Raising a lower bound with T1 and T2 operators, a few at a time: two empty orbitals and two lone pairs of NaBe⁻ at 3.95 Å

NaBe⁻, with its nuclei 3.95 Å apart along z. We keep 4 electrons in 4 localized RHF/cc-pVTZ orbitals, and freeze the other 12. Filled in the mean field: 1 = s(Be), 2 = s(Na). Empty: 3 = p(Be), 4 = p(Na).

Let a_p and b_p remove an up and a down electron from orbital p, and E_pq = a_p†a_q + b_p†b_q. Then H = Σ h_pq E_pq + ½ Σ (pq|rs) (E_pq E_rs − δ_qr E_ps) is defined by these rounded integrals, with h_pq = h_qp and (pq|rs) = (qp|rs) = (rs|pq). Any others are set to zero. That can drop small repulsion integrals, apart from their mean field, which we add to h. With that and the rounding, this H is only a model of the active space. Energies are in millihartree.
h11 = −772, h22 = −443, h33 = −616, h44 = −353, h12 = −44, h13 = 34, h14 = 37, h23 = 79, h24 = −71, h34 = 20
(11|11) = 335, (11|22) = 132, (11|33) = 322, (11|44) = 134, (22|22) = 174, (22|33) = 148, (22|44) = 168, (33|33) = 342, (33|44) = 147, (44|44) = 171
(12|12) = 6, (13|13) = 65, (14|14) = 9, (23|23) = 22, (24|24) = 34, (34|34) = 5
(11|12) = 7, (11|13) = 3, (11|14) = −38, (11|23) = −54, (11|24) = 31, (11|34) = 7, (22|12) = 7, (22|13) = −20, (22|14) = 3, (22|23) = 11, (22|24) = 10, (33|12) = 13, (33|13) = −18, (33|14) = −34, (33|23) = −55, (33|24) = 32, (33|34) = 11, (44|12) = 7, (44|13) = −20, (44|14) = 3, (44|23) = 8, (44|24) = 5
(12|13) = −18, (12|23) = −4, (12|24) = 7, (12|34) = 3, (13|14) = −2, (13|23) = 3, (13|24) = −6, (13|34) = −10, (14|23) = 10, (14|34) = −2, (23|24) = −9, (23|34) = −3, (24|34) = 6

E₀ is the lowest energy of this finite-basis H for N↑ = 2 up and N↓ = 2 down electrons. Write u_p = a_p†a_p and d_p = b_p†b_p for the occupations. ⟨H⟩ is linear in the moments, the expectation values of normal-ordered products, which make up the reduced density matrices (RDMs). As H is real, we can take the state to be real, so that a product and its adjoint have the same moment. We also average every state over exchanging up and down, so that ⟨d1⟩ = ⟨u1⟩ and so on. Minimizing ⟨H⟩ over all values of the moments that meet a chosen set of necessary conditions is a semidefinite program, and gives a lower bound (the variational 2-RDM method, or bootstrap).

The N-representability conditions that we impose are:
- Sum rules: ⟨(N↑ − 2)X⟩ = ⟨(N↓ − 2)X⟩ = 0, where X is 1, a_p†a_q or b_p†b_q.
- The square O†O has ⟨O†O⟩ ≥ 0 for every real combination O of the operators in a chosen basis, so that their moment matrix ⟨A†B⟩ is positive semidefinite. It has a block for each way of changing N↑ and N↓, up to exchanging them: a†a (with b†b and 1), a†b, aa, ba, a†a†, a†b†, a and a†. Complete blocks give the P (pair), Q (hole pair) and G (particle–hole) conditions.

For a cubic operator O, the three-body terms cancel in the anticommutator {O†, O} = O†O + OO†, which we take as its square. So ⟨{O†, O}⟩ ≥ 0 is one more condition on the same moments (Erdahl). Cubic operators in the basis get blocks of their own, with entries ⟨{A†, B}⟩. The blocks are a†aa (with b†ba) and b†aa, which if complete give the T2 condition, and aaa and baa, which give T1. As in the T2′ condition, block a†aa can also take linear operators L′ and L″, through ⟨(O + L′)†(O + L′) + (O + L″)(O + L″)†⟩ ≥ 0.

This H is small enough to diagonalize, so we do that first. To make a trial state, we take the main kets of the exact lowest state, and optimize and round their amplitudes. This trial state, which we don't normalize, gives an upper bound. In its kets, pq creates the singlet pair a_p†b_q† + a_q†b_p†, and pp creates a_p†b_p†.
ψ = 500|11 22⟩ − 107|11 44⟩ − 90|22 33⟩ + 45|11 34⟩ − 41|14 23⟩ − 33|11 33⟩ + 20|33 44⟩ − 18|11 23⟩ + 16|14 22⟩ − 14|13 24⟩ + 13|22 34⟩ − 12|12 44⟩ − 11|12 33⟩ − 10|13 22⟩ − 7|11 24⟩ − 6|22 44⟩ − 4|23 44⟩
Its energy is U ≈ −1430.383, and its correlation energy, counted from its first ket, is 25. The orbitals hold 1.91, 1.86, 0.11 and 0.12 electrons. By the gap we mean U minus the lower bound, and by a gain or loss a rise or fall of the lower bound. We also use E₀ to judge our progress and decide when to stop.

We start with every linear and quadratic operator in the basis. The bound is then −1431.891.

At each step we look for single operators or small groups that would rule out the current minimizer, and shortlist them, mainly by cheap estimates that use ψ. We try each candidate by solving again, and keep the one that raises the bound most per operator. Those that we show or work through are picked afterwards: the winner, and a sample that favours large gains and violations. Choices are made before rounding, and ties or very near ties are broken arbitrarily. Gains, losses and computed bounds follow from the rounded gaps, so a very small gain or loss shows as zero. Moments, matrix entries, weights and other diagnostics are each rounded from unrounded values, so they can disagree in the last digits, or show as zero when small. Numbers are computed in floating point unless they are called proved. Proved bounds are rounded outwards, and the windows between them come from the printed numbers, as do percentages. By the minimizer we mean the optimal moments, taken near their analytic centre if they aren't unique.

The dual solution is a certificate: it writes ⟨H⟩ as the bound plus nonnegative terms, such as weighted squares. A term's slack is its value in ψ, so the slacks add up to the gap and show where the bound, or ψ, falls short. In a tight certificate, an operator's square can therefore have a large weight only if the operator nearly annihilates ψ. A certificate's split into squares isn't unique, so squares that we quote in different places can come from different splits.

Step 1. The gap is 1.508. We try 24 candidates, and show 5.
Slack in each block or other part of the certificate, leaving out any that rounds to zero: a†a 0.57, a†b 0.19, aa 0.08, ba 0.31, a†a† 0.07, a†b† 0.29.
Gains from some candidates: b2†a4a3, b3†a3a2, b3†a4a2, b4†a3a1 and b4†a4a1 → 0.199; b2†a4a3, b3†a3a2, b3†a4a2 and b4†a4a1 → 0.146; b3†a4a2, b4†a4a1 and b4†a4a2 → 0.038; b2a2a1, b3a3a1, b3a4a1, b4a3a2 and b4a4a2 → 0.199; b2a2a1, b3a3a1 and b4a3a2 → 0.104.
A larger group can help where its members can't. So when progress is slow, we may also add many of a block's operators at once, and repeatedly drop those that the certificate needs least. Of the groups along the way that are small enough for one step (never over 14) and keep over 15% of the gain that the pruning starts with, we take the one that gains most per operator. Blocks that are hardly violated or lack fewer than four operators are left out. A dash means that the operators added gain too little to be worth pruning, or that pruning left no such group. In block a†aa the pruning starts from only 64 of the missing operators.
block | lowest eigenvalue if complete | missing operators | gain from all | group left by pruning | its gain | per operator
a†aa | −0.015 | 96 | 1.492 | – | – | –
b†aa | −0.0080 | 24 | 1.443 | b1†a4a1, b1†a4a2, b2†a3a1, b2†a4a2, b3†a2a1, b3†a4a2, b3†a4a3, b4†a2a1 | 0.689 | 0.086
baa | −0.0080 | 24 | 1.443 | b3a2a1, b1a3a1, b2a3a1, b3a3a1, b1a3a2, b2a4a2, b3a4a3, b4a4a3 | 0.689 | 0.086
We keep b1†a4a1, b1†a4a2, b2†a3a1, b2†a4a2, b3†a2a1, b3†a4a2, b3†a4a3 and b4†a2a1.

In tables, O combines the new operators, and perhaps some already in the basis, so that its square has a negative average at the minimizer.

Step 2. The gap is 0.819. We try 24 candidates, and show 8.
Terms with most slack, taking at most one from each block: the square of b3†a4a2 − 0.97 b2†a3a1 − 0.71 b2†a4a2 + 0.37 b1†a4a1 + … with weight 64 has 0.16; the square of u4 + d4 + 0.99 u2 − 1.97 + … with weight 24 has 0.15.
The minimizer has ⟨a2†a3⟩ = −0.028 (−0.035 in ψ; coefficient 316 in ⟨H⟩, counting every term with this moment) and ⟨u2u4⟩ = 0.0067 (0.0081 in ψ). For A = b3†a4a2, B = b2†a4a2, C = b4†a4a2 and D = b2†a4a3,
⟨{A†, A}⟩ = ⟨u3⟩ + ⟨u2u4⟩ − ⟨u2d3⟩ − ⟨u3d4⟩ = 0.00554
⟨{A†, B}⟩ = ⟨a2†a3⟩ − ⟨d2a2†a3⟩ − ⟨d4a2†a3⟩ = 0.00512, ⟨{B†, B}⟩ = ⟨u2⟩ + ⟨u2u4⟩ − ⟨u2d2⟩ − ⟨u2d4⟩ = 0.0128
⟨{A†, C}⟩ = ⟨a3†a4⟩ − ⟨d2a3†a4⟩ − ⟨d4a3†a4⟩ = −0.00339, ⟨{B†, C}⟩ = ⟨a2†a4⟩ − ⟨d2a2†a4⟩ − ⟨d4a2†a4⟩ = −0.0042, ⟨{C†, C}⟩ = ⟨u4⟩ + ⟨u2u4⟩ − ⟨u2d4⟩ − ⟨u4d4⟩ = 0.0174
⟨{A†, D}⟩ = −⟨a2†b2†b3a3⟩ = 0.0643, ⟨{B†, D}⟩ = −⟨d2a2†a3⟩ + ⟨u4a2†a3⟩ = 0.0259, ⟨{C†, D}⟩ = −⟨a2†b2†b4a3⟩ = −0.072, ⟨{D†, D}⟩ = ⟨u2⟩ − ⟨u2d3⟩ − ⟨u2d4⟩ + ⟨u3u4⟩ = 0.888
So O = A − 0.3B − 0.2C − 0.08D has ⟨{O†, O}⟩ = −0.00050, against 0.0022 in ψ.
Adding b2†a4a3 and b4†a4a2 gains 0.174, and separately they gain 0.078 and 0.038.
Other candidates:
add | O | ⟨{O†, O}⟩ | in ψ | gain
b1†a2a1 | b2†a3a1 − 0.9 b1†a4a1 − 0.5 b3†a4a2 + 0.3 b1†a2a1 − 0.08 b3†a2a1 + 0.07 b4†a2a1 | −0.00047 | 0.00076 | 0.030
b1†a3a2 | b2†a4a2 − 0.8 b3†a4a2 − 0.6 b3†a4a3 − 0.5 b1†a3a2 | −0.0010 | 0.0026 | 0.031
b1†a4a3, b2†a4a3, b3†a3a2 | b3†a4a2 + 0.7 b3†a3a2 + 0.4 b3†a4a3 − 0.1 b2†a4a3 + 0.04 b1†a4a3 | −0.0031 | 0.00089 | 0.159
b2†a3a2 | b2†a3a2 + 0.9 b2†a3a1 + 0.1 b4†a2a1 − 0.08 b3†a2a1 | −0.0026 | 0.00053 | 0.071
b2†a4a3, b3†a3a2 | b3†a4a2 + 0.7 b3†a3a2 + 0.4 b3†a4a3 + 0.3 b1†a4a2 − 0.1 b2†a4a3 | −0.0035 | 0.0020 | 0.140
b4†a3a1 | b2†a3a1 − 0.7 b1†a4a1 − 0.4 b3†a4a2 − 0.4 b4†a3a1 − 0.07 b3†a2a1 + 0.06 b4†a2a1 | −0.0012 | 0.00047 | 0.077
b4†a3a2 | b3†a4a2 + 0.3 b1†a4a2 − 0.3 b2†a4a2 + 0.3 b3†a4a3 + 0.2 b4†a3a2 | −0.0011 | 0.0013 | 0.077
We keep b2†a4a3 and b4†a4a2. To see why b3†a4a2 and b2†a4a3 go together, note that (b3†a4a2)†|11 33⟩ = −(b2†a4a3)†|11 22⟩. These kets have amplitudes −33 and 500 in ψ, so they cancel in the adjoint of b3†a4a2 − 0.066 b2†a4a3. Its square averages to 0.0019 in ψ, against 0.0058 for b3†a4a2 alone. The new certificate has b2†a4a3 in the square of b3†a4a2 + 0.63 b1†a4a2 − 0.6 b2†a4a2 − 0.07 b2†a4a3 + …, with weight 70, and its cross terms with b2†a4a3 supply 9.3 of the coefficient 44 of ⟨a2†b2†b3a3⟩ in ⟨H⟩.

Step 3. The gap is 0.645. We try 22 candidates, and show 11.
(a) The minimizer has ⟨a2†a3⟩ = −0.031 (−0.035 in ψ; coefficient 316 in ⟨H⟩). For A = b1†a4a1, B = b2†a4a2, C = b3†a4a2 and D = b1†a4a3,
⟨{A†, A}⟩ = ⟨u1⟩ + ⟨u1u4⟩ − ⟨u1d1⟩ − ⟨u1d4⟩ = 0.00195
⟨{A†, B}⟩ = −⟨a1†b2†b1a2⟩ = −0.00413, ⟨{B†, B}⟩ = ⟨u2⟩ + ⟨u2u4⟩ − ⟨u2d2⟩ − ⟨u2d4⟩ = 0.0124
⟨{A†, C}⟩ = −⟨a1†b2†b1a3⟩ = −0.00085, ⟨{B†, C}⟩ = ⟨a2†a3⟩ − ⟨d2a2†a3⟩ − ⟨d4a2†a3⟩ = 0.00477, ⟨{C†, C}⟩ = ⟨u3⟩ + ⟨u2u4⟩ − ⟨u2d3⟩ − ⟨u3d4⟩ = 0.0058
⟨{A†, D}⟩ = −⟨d1a1†a3⟩ + ⟨u4a1†a3⟩ = 0.0208, ⟨{B†, D}⟩ = −⟨a1†b2†b3a2⟩ = 0.0014, ⟨{C†, D}⟩ = −⟨a1†b2†b3a3⟩ = −0.017, ⟨{D†, D}⟩ = ⟨u1⟩ − ⟨u1d3⟩ − ⟨u1d4⟩ + ⟨u3u4⟩ = 0.89
So O = A + 0.4B − 0.3C − 0.03D has ⟨{O†, O}⟩ = −0.00027, against 0.00048 in ψ.
Adding b1†a4a3 gains 0.074.
(b) The minimizer has ⟨a2†b3†b2a4⟩ = 0.0018 (0.0004 in ψ; coefficient −36 in ⟨H⟩). For A = b2†a3a2, B = b1†a4a2 and C = b3†a4a3,
⟨{A†, A}⟩ = ⟨u2⟩ + ⟨u2u3⟩ − ⟨u2d2⟩ − ⟨u2d3⟩ = 0.00168
⟨{A†, B}⟩ = −⟨a1†b3†b4a2⟩ = 0.0038, ⟨{B†, B}⟩ = ⟨u1⟩ − ⟨u1d2⟩ − ⟨u1d4⟩ + ⟨u2u4⟩ = 0.0133
⟨{A†, C}⟩ = ⟨a2†b3†b2a4⟩ = 0.0018, ⟨{B†, C}⟩ = −⟨a1†b3†b2a3⟩ = −0.0041, ⟨{C†, C}⟩ = ⟨u3⟩ + ⟨u3u4⟩ − ⟨u3d3⟩ − ⟨u3d4⟩ = 0.0079
So O = A − 0.4B − 0.4C has ⟨{O†, O}⟩ = −0.00072, against 0.00070 in ψ.
Adding b2†a3a2 gains 0.053.
Gains from other candidates: b1†a2a1 → 0.013; b1†a4a3, b2†a4a1 and b4†a4a1 → 0.178; b1†a4a3 and b3†a3a1 → 0.124; b1†a4a3 and b4†a4a1 → 0.139; b3†a3a1 → 0.028; b3†a4a1 → 0.040; b4†a3a1 → 0.022; b4†a3a2 → 0.011; b4†a4a3 → 0.039.
We keep b1†a4a3, which takes two electrons from p(Be) and p(Na) and puts one into s(Be).

Step 4. The gap is 0.571. We try 22 candidates, and show 6.
Slack by part: a†a 0.25, a†b 0.07, ba 0.09, a†b† 0.08, b†aa 0.08.
Terms with most slack: the square of u2 + d2 + 0.97 u4 − 1.98 + … with weight 23 has 0.12; the square of b3†a4a2 − 0.61 b2†a4a2 − 0.48 b2†a3a1 − 0.38 b4†a4a2 + … with weight 92 has 0.07.
The minimizer has ⟨u4d4⟩ = 0.0467 (0.0432 in ψ) and ⟨d4a1†a2⟩ = 0.0074 (0.0089 in ψ; coefficient 28 in ⟨H⟩). For A = b4†a4a2, B = b4†a4a1, C = b1†a4a3 and D = b2†a4a3,
⟨{A†, A}⟩ = ⟨u4⟩ + ⟨u2u4⟩ − ⟨u2d4⟩ − ⟨u4d4⟩ = 0.0171
⟨{A†, B}⟩ = ⟨u4a1†a2⟩ − ⟨d4a1†a2⟩ = 0.0050, ⟨{B†, B}⟩ = ⟨u4⟩ + ⟨u1u4⟩ − ⟨u1d4⟩ − ⟨u4d4⟩ = 0.0079
⟨{A†, C}⟩ = −⟨a1†b2†b3a4⟩ = 0.070, ⟨{B†, C}⟩ = −⟨a1†b1†b4a3⟩ = −0.018, ⟨{C†, C}⟩ = ⟨u1⟩ − ⟨u1d3⟩ − ⟨u1d4⟩ + ⟨u3u4⟩ = 0.89
⟨{A†, D}⟩ = −⟨a2†b2†b4a3⟩ = −0.074, ⟨{B†, D}⟩ = −⟨a1†b2†b4a3⟩ = 0.016, ⟨{C†, D}⟩ = ⟨a1†a2⟩ − ⟨d3a1†a2⟩ − ⟨d4a1†a2⟩ = 0.00, ⟨{D†, D}⟩ = ⟨u2⟩ − ⟨u2d3⟩ − ⟨u2d4⟩ + ⟨u3u4⟩ = 0.89
So O = A − 0.9B − 0.1C + 0.1D has ⟨{O†, O}⟩ = −0.0026, against 0.00059 in ψ.
Adding b4†a4a1 gains 0.065.
Other candidates:
add | O | ⟨{O†, O}⟩ | in ψ | gain
b1†a3a1, b2†a4a1, b4†a4a1, b4†a4a3 | b1†a3a1 + b4†a4a3 − 0.6 b2†a4a1 + 0.6 b3†a4a2 − 0.4 b4†a4a1 − 0.06 b1†a4a3 | −0.0057 | 0.0015 | 0.301
b3†a3a1 | b4†a4a2 + 0.9 b1†a4a1 + 0.7 b3†a3a1 + 0.14 b2†a4a3 − 0.1 b1†a4a3 + 0.05 b4†a2a1 | −0.0021 | 0.0019 | 0.050
b3†a4a1 | b4†a4a2 − 0.4 b3†a4a1 + 0.4 b3†a4a2 + 0.05 b2†a4a3 + 0.03 b4†a2a1 | −0.0013 | 0.00060 | 0.056
b3†a3a2 | b1†a4a1 + 0.6 b3†a3a2 − 0.5 b2†a3a1 + 0.4 b4†a4a2 + 0.2 b1†a4a2 − 0.05 b1†a4a3 | −0.00021 | 0.00042 | 0.007
b1a2a1, b4a2a1, b2a3a2, b1a4a2 | b1a4a2 − 0.7 b4a2a1 + 0.5 b2a3a2 + 0.06 b1a2a1 | −0.0018 | 0.0018 | 0.013
We keep b1†a3a1, b2†a4a1, b4†a4a1 and b4†a4a3. The new certificate has b2†a4a1 in the square of b1†a4a2 − 0.96 b2†a4a2 + 0.92 b3†a4a2 + 0.89 b2†a4a1 + …, with weight 20.

Step 5. The gap is 0.270. We try 19 candidates, and show 8.
Slack by part: a†a 0.147, a†b 0.024, ba 0.028, a†b† 0.040, b†aa 0.031.
Terms with most slack: the square of a1†a3 + b1†b3 + 0.89 u2 − 1.74 + … with weight 22 has 0.08; the square of a1†b3† + a3†b1† + 0.83 a1†b1† − 0.48 a2†b4† + … with weight 25 has 0.025; the square of a1†b3 + 0.91 a2†b4 + 0.43 a1†b4 + 0.33 a2†b3 + … with weight 19 has 0.021.
(a) The minimizer has ⟨d1a2†a4⟩ = −0.0159 (−0.0136 in ψ; coefficient 124 in ⟨H⟩) and ⟨d1a1†a4⟩ = 0.0345 (0.0323 in ψ; coefficient −152 in ⟨H⟩). For A = b1†a4a1, B = b1†a2a1, C = b1†a4a2 and D = b4†a4a1,
⟨{A†, A}⟩ = ⟨u1⟩ + ⟨u1u4⟩ − ⟨u1d1⟩ − ⟨u1d4⟩ = 0.0023
⟨{A†, B}⟩ = ⟨u1a2†a4⟩ − ⟨d1a2†a4⟩ = 0.0041, ⟨{B†, B}⟩ = ⟨u1⟩ + ⟨u1u2⟩ − ⟨u1d1⟩ − ⟨u1d2⟩ = 0.0072
⟨{A†, C}⟩ = −⟨d1a1†a2⟩ + ⟨u4a1†a2⟩ = −0.0016, ⟨{B†, C}⟩ = ⟨d1a1†a4⟩ − ⟨u2a1†a4⟩ = 0.0036, ⟨{C†, C}⟩ = ⟨u1⟩ − ⟨u1d2⟩ − ⟨u1d4⟩ + ⟨u2u4⟩ = 0.013
⟨{A†, D}⟩ = ⟨a1†a4⟩ − ⟨d1a1†a4⟩ − ⟨d4a1†a4⟩ = −0.0002, ⟨{B†, D}⟩ = −⟨a1†b4†b2a4⟩ = 0.0038, ⟨{C†, D}⟩ = −⟨a1†b1†b4a2⟩ = −0.0010, ⟨{D†, D}⟩ = ⟨u4⟩ + ⟨u1u4⟩ − ⟨u1d4⟩ − ⟨u4d4⟩ = 0.009
So O = A − 0.7B + 0.3C + 0.3D has ⟨{O†, O}⟩ = −0.0023, against 0.0010 in ψ.
Adding b1†a2a1 gains 0.064.
(b) The minimizer has ⟨d1a2†a4⟩ = −0.0159 (−0.0136 in ψ; coefficient 124 in ⟨H⟩) and ⟨u3⟩ = 0.0543 (0.0533 in ψ). For A = b1a4a3, B = b1a3a2 and C = b3a3a2,
⟨{A†, A}⟩ = 1 − ⟨u1⟩ − ⟨u3⟩ − ⟨u4⟩ + ⟨u1d3⟩ + ⟨u1d4⟩ + ⟨u3u4⟩ = 0.0072
⟨{A†, B}⟩ = ⟨a2†a4⟩ − ⟨d1a2†a4⟩ − ⟨u3a2†a4⟩ = 0.0041, ⟨{B†, B}⟩ = 1 − ⟨u1⟩ − ⟨u2⟩ − ⟨u3⟩ + ⟨u1d2⟩ + ⟨u1d3⟩ + ⟨u2u3⟩ = 0.0023
⟨{A†, C}⟩ = −⟨a1†b4†b2a3⟩ = 0.0201, ⟨{B†, C}⟩ = −⟨a1†a3⟩ + ⟨d2a1†a3⟩ + ⟨d3a1†a3⟩ = 0.0026, ⟨{C†, C}⟩ = 1 − ⟨u2⟩ − 2⟨u3⟩ + ⟨u2u3⟩ + ⟨u2d3⟩ + ⟨u3d3⟩ = 0.070
So O = A − 0.9B − 0.3C has ⟨{O†, O}⟩ = −0.0027, against 0.0015 in ψ.
Adding b1a3a2, b3a3a2 and b1a4a3 gains 0.018, though none of them helps alone.
Gains from other candidates: b1†a3a2, b3†a3a1 and b3†a3a2 → 0.119; b2†a2a1 → 0.009; b2†a3a2 → 0.028; b3†a3a1 → 0.041; b3†a4a1 → 0.032; b3†a3a2 → 0.025.
We keep b1†a2a1, which takes two electrons from s(Be) and s(Na) and puts one into s(Be). Note that (b1†a2a1)†|14 23⟩ = −(b1†a4a3)†|11 22⟩ and (b1†a2a1)†|13 24⟩ = (b1†a4a3)†|11 22⟩. In ψ, |14 23⟩, |13 24⟩ and |11 22⟩ have amplitudes −41, −14 and 500, so they cancel in the adjoint of b1†a2a1 − 0.054 b1†a4a3. Its square averages to 0.0036 in ψ, against 0.0064 for b1†a2a1 alone. The new certificate has b1†a2a1 in the square of b1†a2a1 − 0.83 b3†a4a2 + 0.64 b1†a3a1 − 0.6 b4†a4a3 + …, with weight 32, and its cross terms with b1†a2a1 supply −41 of the coefficient −216 of ⟨d1a2†a3⟩ in ⟨H⟩.

Step 6. The gap is 0.206. We try 14 candidates, and show 8.
(a) The minimizer has ⟨d1a2†a4⟩ = −0.0152 (−0.0136 in ψ; coefficient 124 in ⟨H⟩) and ⟨a1†b4†b2a3⟩ = −0.0200 (−0.0186 in ψ; coefficient −24 in ⟨H⟩). For A = b1†a2a1, B = b1†a4a1, C = b1†a3a1 and D = b3†a4a1,
⟨{A†, A}⟩ = ⟨u1⟩ + ⟨u1u2⟩ − ⟨u1d1⟩ − ⟨u1d2⟩ = 0.00740
⟨{A†, B}⟩ = ⟨u1a2†a4⟩ − ⟨d1a2†a4⟩ = 0.00225, ⟨{B†, B}⟩ = ⟨u1⟩ + ⟨u1u4⟩ − ⟨u1d1⟩ − ⟨u1d4⟩ = 0.00225
⟨{A†, C}⟩ = ⟨u1a2†a3⟩ − ⟨d1a2†a3⟩ = −0.00155, ⟨{B†, C}⟩ = ⟨u1a3†a4⟩ − ⟨d1a3†a4⟩ = 0.00048, ⟨{C†, C}⟩ = ⟨u1⟩ + ⟨u1u3⟩ − ⟨u1d1⟩ − ⟨u1d3⟩ = 0.0140
⟨{A†, D}⟩ = −⟨a1†b4†b2a3⟩ = 0.02000, ⟨{B†, D}⟩ = ⟨a1†a3⟩ − ⟨d1a1†a3⟩ − ⟨d4a1†a3⟩ = 0.00253, ⟨{C†, D}⟩ = −⟨a1†b4†b3a3⟩ = 0.0067, ⟨{D†, D}⟩ = ⟨u3⟩ + ⟨u1u4⟩ − ⟨u1d3⟩ − ⟨u3d4⟩ = 0.0687
So O = A − 0.6B + 0.3C − 0.3D has ⟨{O†, O}⟩ = −0.00045, against 0.00042 in ψ.
Adding b3†a4a1 gains 0.032.
(b) The minimizer has ⟨a3†b4†b3a4⟩ = 0.0129 (0.0118 in ψ; coefficient 10 in ⟨H⟩) and ⟨u4⟩ = 0.0622 (0.0612 in ψ). For A = b4a3a1, B = b3a4a1 and C = b3a3a2,
⟨{A†, A}⟩ = 1 − ⟨u1⟩ − ⟨u3⟩ − ⟨u4⟩ + ⟨u1u3⟩ + ⟨u1d4⟩ + ⟨u3d4⟩ = 0.0208
⟨{A†, B}⟩ = ⟨a3†b4†b3a4⟩ = 0.01285, ⟨{B†, B}⟩ = 1 − ⟨u1⟩ − ⟨u3⟩ − ⟨u4⟩ + ⟨u1u4⟩ + ⟨u1d3⟩ + ⟨u3d4⟩ = 0.0091
⟨{A†, C}⟩ = ⟨a1†b4†b3a2⟩ = −0.0301, ⟨{B†, C}⟩ = ⟨a1†a4†a3a2⟩ = −0.0105, ⟨{C†, C}⟩ = 1 − ⟨u2⟩ − 2⟨u3⟩ + ⟨u2u3⟩ + ⟨u2d3⟩ + ⟨u3d3⟩ = 0.069
So O = A − B + 0.3C has ⟨{O†, O}⟩ = −0.0014, against 0.0016 in ψ.
Adding b4a3a1, b3a4a1 and b3a3a2 gains 0.005, though none of them helps alone.
Gains from other candidates: b1†a3a2 → 0.020; b2†a2a1 → 0.027; b3†a3a1 → 0.028; b3†a3a2 → 0.029; b4†a3a1 → 0.029; b4†a3a2 → 0.030.
We keep b3†a4a1, which takes two electrons from s(Be) and p(Na) and puts one into p(Be). The new certificate has b3†a4a1 in the square of b3†a4a2 + 0.82 b1†a2a1 − 0.6 b2†a3a1 − 0.51 b3†a4a1 + …, with weight 27, and its cross terms with b3†a4a1 supply 28 of the coefficient 52 of ⟨d3a1†a2⟩ in ⟨H⟩.

Step 7. The gap is 0.174. We try 12 candidates, and show 5.
Terms with most slack: the square of a1†a3 + b1†b3 + 0.79 a2†a3 − 1.45 + … with weight 24 has 0.055; the square of b3†a4a2 + 0.52 b1†a4a2 + 0.47 b3†a4a3 + 0.4 b4†a4a3 + … with weight 95 has 0.025; the square of a2†b4 + 0.92 a1†b3 + 0.55 a1†b4 + 0.33 a3†b3 + … with weight 17 has 0.019.
add | O | ⟨{O†, O}⟩ | in ψ | gain
b3†a3a1 | b4†a4a1 − 0.8 b1†a2a1 + 0.5 b3†a3a1 + 0.1 b2†a3a1 + 0.06 b1†a4a3 + 0.03 b3†a2a1 | −0.00049 | 0.00030 | 0.029
b3†a3a2 | b3†a3a2 + 0.9 b4†a4a2 − 0.8 b1†a2a1 | −0.0019 | 0.00011 | 0.025
b4†a3a1 | b4†a3a1 − 0.7 b2†a3a1 + 0.6 b4†a4a1 + 0.5 b1†a4a1 + 0.2 b4†a4a2 + 0.03 b3†a2a1 | −0.00078 | 0.000069 | 0.015
b4a3a1, b3a4a1, b3a3a2 | b4a3a1 − b3a4a1 + 0.3 b3a3a2 | −0.00044 | 0.0016 | 0.001
b4a3a1, b3a4a1, b1a4a3 | b3a4a1 − 0.9 b4a3a1 − 0.8 b1a4a3 | −0.0019 | 0.00011 | 0.009
We keep b3†a3a1, which takes two electrons from s(Be) and p(Be) and puts one into p(Be). The new certificate has b3†a3a1 in the square of b1†a3a1 − 0.97 b2†a3a1 + 0.84 b1†a2a1 − 0.73 b3†a4a3 − 0.48 b3†a3a1 + …, with weight 30, and its cross terms with b3†a3a1 supply −21 of the coefficient −96 of ⟨u3a1†a4⟩ in ⟨H⟩.

Step 8. The gap is 0.145. We try 10 candidates, and show 5.
add | O | ⟨{O†, O}⟩ | in ψ | gain
b2†a2a1 | b4†a4a1 − 0.7 b1†a4a1 − 0.46 b3†a4a1 − 0.4 b2†a2a1 + 0.4 b3†a4a3 + 0.13 b1†a4a3 | −0.000091 | 0.00017 | 0.027
b2†a2a1, b4†a3a2 | b2†a2a1 + 0.9 b1†a2a1 − 0.5 b4†a4a1 + 0.2 b4†a3a2 − 0.07 b1†a4a3 − 0.05 b3†a2a1 | −0.00061 | 0.00014 | 0.048
b2†a3a2 | b2†a3a2 + 0.7 b2†a3a1 − 0.2 b2†a4a2 − 0.09 b3†a2a1 + 0.09 b4†a2a1 | −0.00021 | 0.000085 | 0.023
b3†a3a2 | b3†a3a2 + b4†a4a2 + 0.9 b3†a4a3 + 0.7 b2†a4a2 + 0.3 b4†a4a3 − 0.25 b3†a4a1 | −0.00046 | 0.00031 | 0.016
b4†a3a1 | b4†a3a1 + 0.8 b1†a3a1 − 0.7 b2†a3a1 + 0.7 b4†a4a1 − 0.36 b2†a4a1 + 0.03 b3†a2a1 | −0.00075 | 0.00032 | 0.025
We keep b2†a2a1, which takes two electrons from s(Be) and s(Na) and puts one into s(Na). The new certificate has b2†a2a1 in the square of b1†a2a1 − 0.92 b3†a4a2 + 0.89 b2†a2a1 + 0.77 b1†a4a1 + …, with weight 24.

Step 9. The gap is 0.118. We try 5 candidates.
Slack by part: a†a 0.055, a†b 0.019, ba 0.024, a†b† 0.005, b†aa 0.015.
Terms with most slack: the square of a1†a3 + b1†b3 + 0.85 u4 − 1.55 + … with weight 20 has 0.045; the square of a1†b3 + 0.9 a2†b4 + 0.53 a1†b4 + 0.29 a2†b3 + … with weight 18 has 0.019; the square of b3a3 + 0.42 b4a3 + 0.42 b3a4 + 0.4 b4a2 + … with weight 51 has 0.018.
As a check, we then solve for each operator not yet in block b†aa, with these gains: b1†a3a2 → 0.021; b2†a3a2 → 0.013; b3†a3a2 → 0.015; b4†a3a1 → 0.013; b4†a3a2 → 0.021.
The best of these is also the best of our candidates. We keep b4†a3a2, which takes two electrons from s(Na) and p(Be) and puts one into p(Na).

With 20 operators added, the bound is −1430.480 and the gap is 0.097. We stop here, because little is left to gain in this way.

Gains from completing one block: a†aa → 0.081; b†aa → 0.032; aaa → 0.000; baa → 0.032.
Completing every cubic block would leave a gap of 0.016.

To see which of the first 8 choices still matter, we take each out of the final basis in turn:
operators | gain when added | loss if removed now
b1†a4a1, b1†a4a2, b2†a3a1, b2†a4a2, b3†a2a1, b3†a4a2, b3†a4a3, b4†a2a1 | 0.689 | 1.161
b2†a4a3, b4†a4a2 | 0.174 | 0.055
b1†a4a3 | 0.074 | 0.039
b1†a3a1, b2†a4a1, b4†a4a1, b4†a4a3 | 0.301 | 0.209
b1†a2a1 | 0.064 | 0.044
b3†a4a1 | 0.032 | 0.012
b3†a3a1 | 0.029 | 0.035
b2†a2a1 | 0.027 | 0.022

The sum-of-squares certificate for the conditions that we chose, rounded to rational numbers and verified in exact arithmetic, proves E₀ ≥ −1430.481. These are some of its main squares:
weight | operator | slack
146 | b2†a3a1 − 0.44 b1†a4a1 − 0.35 b1†a3a1 − 0.3 b3†a4a2 + … | 0.005
117 | b3†a4a2 + 0.44 b1†a4a2 − 0.44 b1†a2a1 + 0.34 b4†a4a3 + … | 0.002
104 | b1†a4a1 + 0.31 b3†a3a1 − 0.24 b3†a4a3 − 0.22 b4†a4a3 + … | 0.002
51 | b1†a4a2 − 0.8 b2†a4a2 − 0.62 b4†a4a2 − 0.29 b4†a4a3 + … | 0.0001
45 | b1†a2a1 + 0.46 b2†a2a1 − 0.4 b4†a4a3 − 0.39 b3†a3a1 + … | 0.002
33 | b4†a4a3 + 0.93 b3†a4a3 − 0.84 b4†a4a1 + 0.53 b2†a4a2 + … | 0.001
Since b3†a4a2 takes an electron from the nearly empty p(Na), and its adjoint takes an electron from the nearly empty p(Be), both nearly annihilate ψ, and its square averages to only 0.0058 there.
Since b1†a4a2 puts an electron into the nearly full s(Be), and its adjoint puts an electron into the nearly full s(Na), both nearly annihilate ψ, and its square averages to only 0.013 there.

With the trial state, we have proved −1430.481 ≤ E₀ ≤ −1430.383, a window of 0.098, or 0.39% of ψ's correlation energy. Our earlier diagonalization gave E₀ ≈ −1430.400, so the lower bound is off by 0.081 and the upper by 0.017.